Temple's inequality by Wick ordering in three dimensions

A particle in three dimensions has H = −∇² + V with V = x⁴/4 + x²y²/2 + y⁴/2 − y²z²/10 + z⁴/2 + 4x² + 4y² + z² (ħ²/2m = 1). E₀ is its lowest energy. Enclose E₀ from the mean and variance of H in a Gaussian.

Bounds are rounded outwards (lower ones down, upper ones up), and energy variances are rounded up. Gaps and percentages come from the rounded numbers as printed.

The ground state is unchanged by every reversal of coordinates that keeps V; let E₁ be the next such level. With V₀ = 4x² + 4y² + 9z²/4,
  V − V₀ = (1/4)(x² + y²)² + (1/4)(y² − z²/5)² + (49/100)(z² − 125/98)² − 625/784
V₀'s first such excited state is the one that grows as z² times its Gaussian, at 2 + 2 + 3/2 + 3 + 3 = 23/2, so E₁ ≥ 23/2 − 625/784 > 107/10 = ρ. If E₁ ≥ ρ, then (H − E₀)(H − ρ) ≥ 0, so a state of mean energy η < ρ and variance σ² gives Temple's bounds η − σ²/(ρ − η) ≤ E₀ ≤ η.

If a Gaussian φ² gives x the variance α, the Wick powers :x²: = x² − α, :x³: = x³ − 3αx and :x⁴: = x⁴ − 6αx² + 3α² are orthogonal, with ⟨(:xⁿ:)²⟩ = n!αⁿ. Mixed powers are their products. In them, the constant term of Hφ/φ is η and the rest gives σ².

Take φ = e^(−x² − y² − 3z²/4), with variances (1/4, 1/4, 1/3). Then
  Hφ/φ = x⁴/4 + x²y²/2 + y⁴/2 − y²z²/10 + z⁴/2 − 5z²/4 + 11/2
    = (1/4):x⁴: + (1/2):x²y²: + (1/2):y⁴: − (1/10):y²z²: + (1/2):z⁴: + (1/2):x²: + (101/120):y²: − (11/40):z²: + 5197/960
  σ² = (1/4)²(3/32) + (1/2)²(1/64) + (1/2)²(3/32) + (1/10)²(1/36) + (1/2)²(8/27) + (1/2)²(1/8) + (101/120)²(1/8) + (11/40)²(2/9) ≤ 0.245
with 36% of that from :y²:. So η = 5197/960 and E₀ ≥ 5197/960 − 0.245/(107/10 − 5197/960) > 5.3671.

Take φ = e^(−13x²/12 − 13y²/12 − 3z²/4), with variances (3/13, 3/13, 1/3). Then
  Hφ/φ = x⁴/4 + x²y²/2 + y⁴/2 − y²z²/10 + z⁴/2 − 25x²/36 − 25y²/36 − 5z²/4 + 35/6
    = (1/4):x⁴: + (1/2):x²y²: + (1/2):y⁴: − (1/10):y²z²: + (1/2):z⁴: − (109/468):x²: + (187/2340):y²: − (71/260):z²: + 13693/2535
  σ² = (1/4)²(1944/28561) + (1/2)²(324/28561) + (1/2)²(1944/28561) + (1/10)²(4/169) + (1/2)²(8/27) + (109/468)²(18/169) + (187/2340)²(18/169) + (71/260)²(2/9) ≤ 0.122
with 61% of that from :z⁴:. So η = 13693/2535 and E₀ ≥ 13693/2535 − 0.122/(107/10 − 13693/2535) > 5.3785.

So 5.3785 ≤ E₀ ≤ 5.4016, a gap of 0.43% of the zero-point energy. Numerically (uncertified) E₀ ≈ 5.39089. On the same scale the lower bounds 5.3671 and 5.3785 miss it by 0.44% and 0.23%, and the upper bounds 5.4136 and 5.4016 by 0.42% and 0.20%.